The equation of state of the attractive Hubbard model on a chain with hexagons and five sites per cell

Spin-½ electrons move on an infinite one-dimensional lattice with sites A, B, C, D and E in each cell. Each cell's bonds, with the far end's cell offset in brackets, are of four types:
  α: A–E, B–E
  β: C–E, D–E
  γ: A–C(1), D–B(1)
  δ: B–A(1)
Coordination numbers are 3 for A and B, 2 for C and D, and 4 for E.

  H = −Σ_bonds t T_ij + Σ_sites U d_i,

with T_ij = Σ_σ (c†_iσ c_jσ + h.c.), n_i = n_i↑ + n_i↓ and d_i = n_i↑ n_i↓. Here t = 1 and U = −6. Let e(n) be the ground-state energy per site at n electrons per site. What do bounds on it prove about the chemical potential, the charge gap at n = 1 and phase separation?

Bounds are rounded outwards (lower ones down, upper ones up), and the lines' intercepts down; a tiny safety margin can shift even round values. Percentages come from the printed numbers.

Lower bounds come from Anderson's argument. In a symmetry-averaged state equivalent terms have equal means, so one cell of H − μ Σ n_i has the same mean as any cluster operator h with the same total coefficient for each type of term. That mean is at least the lowest level of h over all particle numbers, or the sum of these if several clusters share h. The equivalent sites are A ~ B and C ~ D. The coefficients are optimized on the sites B0 A1 E1 C2 (I) and B0 A1 C2 E2 (II), and then on B0 A1 D1 E1 B2 C2 E2 A3, in 5 s a point. Sites are named by position, so B1 is site B of cell 1. Upper bounds are from matrix-product states of bond dimension up to 56. The gap between the two is given relative to the energy that the upper bound gains over uncorrelated sites, filled at random so as to minimize just the on-site terms.

At n = 1, with sites numbered from 1 as listed, the coefficients on four sites, at μ = −3, round to
  h on I = −2 T_23 − 0.96 T_24 − T_12 + 0.02 d_1 − 12.11 d_2 − 0.02 d_4 − 3.12 d_3 − 0.01 n_1 + 6.05 n_2 + 0.01 n_4 + 1.56 n_3.
  h on II = −2 T_34 − 1.04 T_23 + 0.09 d_2 − 11.98 d_3 − 2.88 d_4 − 0.04 n_2 + 5.99 n_3 + 1.44 n_4.
With 0, 1, 2, … electrons the lowest levels are about 0.00, −0.43, −2.306, −2.306, −2.306, −2.305, −2.305, −0.44, −0.01 on I; 0.00, −0.31, −2.065, −2.065, −2.065, −2.059, −2.056, −0.31, 0.01 on II. The proved minima give e ≥ [−2.3062 − 2.0648 − 3 × 5]/5 ≥ −3.875. A separate certificate, not shown, has less rounded coefficients, and its own minima over all particle numbers give −3.874.

The table's other lower bounds, including all those on 8 sites, come from separate certificates that are not shown. Unless stated otherwise, what follows uses the better lower bound in each row. Each certificate holds at every density, as a line of slope μ below e(n).
n | lower bound, 4 sites | lower bound, 8 sites | upper bound | uncorrelated sites | gap | the better bound's line
1/5 | −0.869 | −0.826 | −0.780 | −0.600 | 26% | −0.001 − 4.125n
2/5 | −1.737 | −1.625 | −1.532 | −1.200 | 28% | −0.035 − 3.975n
3/5 | −2.541 | −2.365 | −2.228 | −1.800 | 32% | −0.258 − 3.513n
4/5 | −3.244 | −3.051 | −2.885 | −2.400 | 34% | −0.379 − 3.34n
1 | −3.874 | −3.697 | −3.520 | −3.000 | 34% | −0.697 − 3n
6/5 | −4.444 | −4.251 | −4.085 | −3.600 | 34% | −1.059 − 2.66n
Exactly, e(0) = 0 and e(2) = −6.

Since e is convex, its slopes on either side of n lie between those of any chords to a lower and a higher density. The best chords give:
  n = 1/5: μ ≥ (−0.826 − 0)/0.2 ≥ −4.13 and μ ≤ (−1.532 + 0.826)/0.2 ≤ −3.53
  n = 2/5: μ ≥ (−1.625 − 0)/0.4 ≥ −4.07 and μ ≤ (−3.520 + 1.625)/0.6 ≤ −3.15
  n = 3/5: μ ≥ (−2.365 − 0)/0.6 ≥ −3.95 and μ ≤ (−3.520 + 2.365)/0.4 ≤ −2.88
  n = 4/5: μ ≥ (−3.051 + 0.780)/0.6 ≥ −3.79 and μ ≤ (−4.085 + 3.051)/0.4 ≤ −2.58
  n = 1: μ ≥ (−3.697 + 1.532)/0.6 ≥ −3.61 and μ ≤ (−6 + 3.697) ≤ −2.30
  n = 6/5: μ ≥ (−4.251 + 2.228)/0.6 ≥ −3.38 and μ ≤ (−6 + 4.251)/0.8 ≤ −2.18
The charge gap at n = 1, the jump of the slope, is at most −2.30 + 3.61 = 1.31. Chords cannot show that it is positive.

If two densities coexist, e is linear between them. That rules out these pairs, and any that enclose them:
  0 and 4/5: mixed with weights 3/4 and 1/4, they have energy at least −0.763, but e(1/5) ≤ −0.780;
  1/5 and 6/5: mixed with weights 3/5 and 2/5, they have energy at least −2.196, but e(3/5) ≤ −2.228;
  4/5 and 2: mixed with weights 2/3 and 1/3, they have energy at least −4.034, but e(6/5) ≤ −4.085.

At a given μ the density minimizes e − μn. A line a + sn and a trial value Φ of e − μn then require a + (s − μ)n ≤ Φ.
  At μ = −3.8 the state with n = 1/5 reaches −0.020, so n ≥ (−0.020 + 0.001)/(−4.125 + 3.8) ≥ 0.05 and n ≤ (−0.020 + 0.379)/(−3.34 + 3.8) ≤ 0.79.
  At μ = −3.5 the state with n = 2/5 reaches −0.132, so n ≥ (−0.132 + 0.001)/(−4.125 + 3.5) ≥ 0.20 and n ≤ (−0.132 + 1.059)/(−2.66 + 3.5) ≤ 1.11.
  At μ = −3.2 the state with n = 4/5 reaches −0.325, so n ≥ (−0.325 + 0.035)/(−3.975 + 3.2) ≥ 0.37 and n ≤ (−0.325 + 1.059)/(−2.66 + 3.2) ≤ 1.36.
  At μ = −3 the state with n = 1 reaches −0.520, so n ≥ (−0.520 + 0.258)/(−3.513 + 3) ≥ 0.51 and n ≤ (−0.520 + 1.059)/(−2.66 + 3) ≤ 1.59.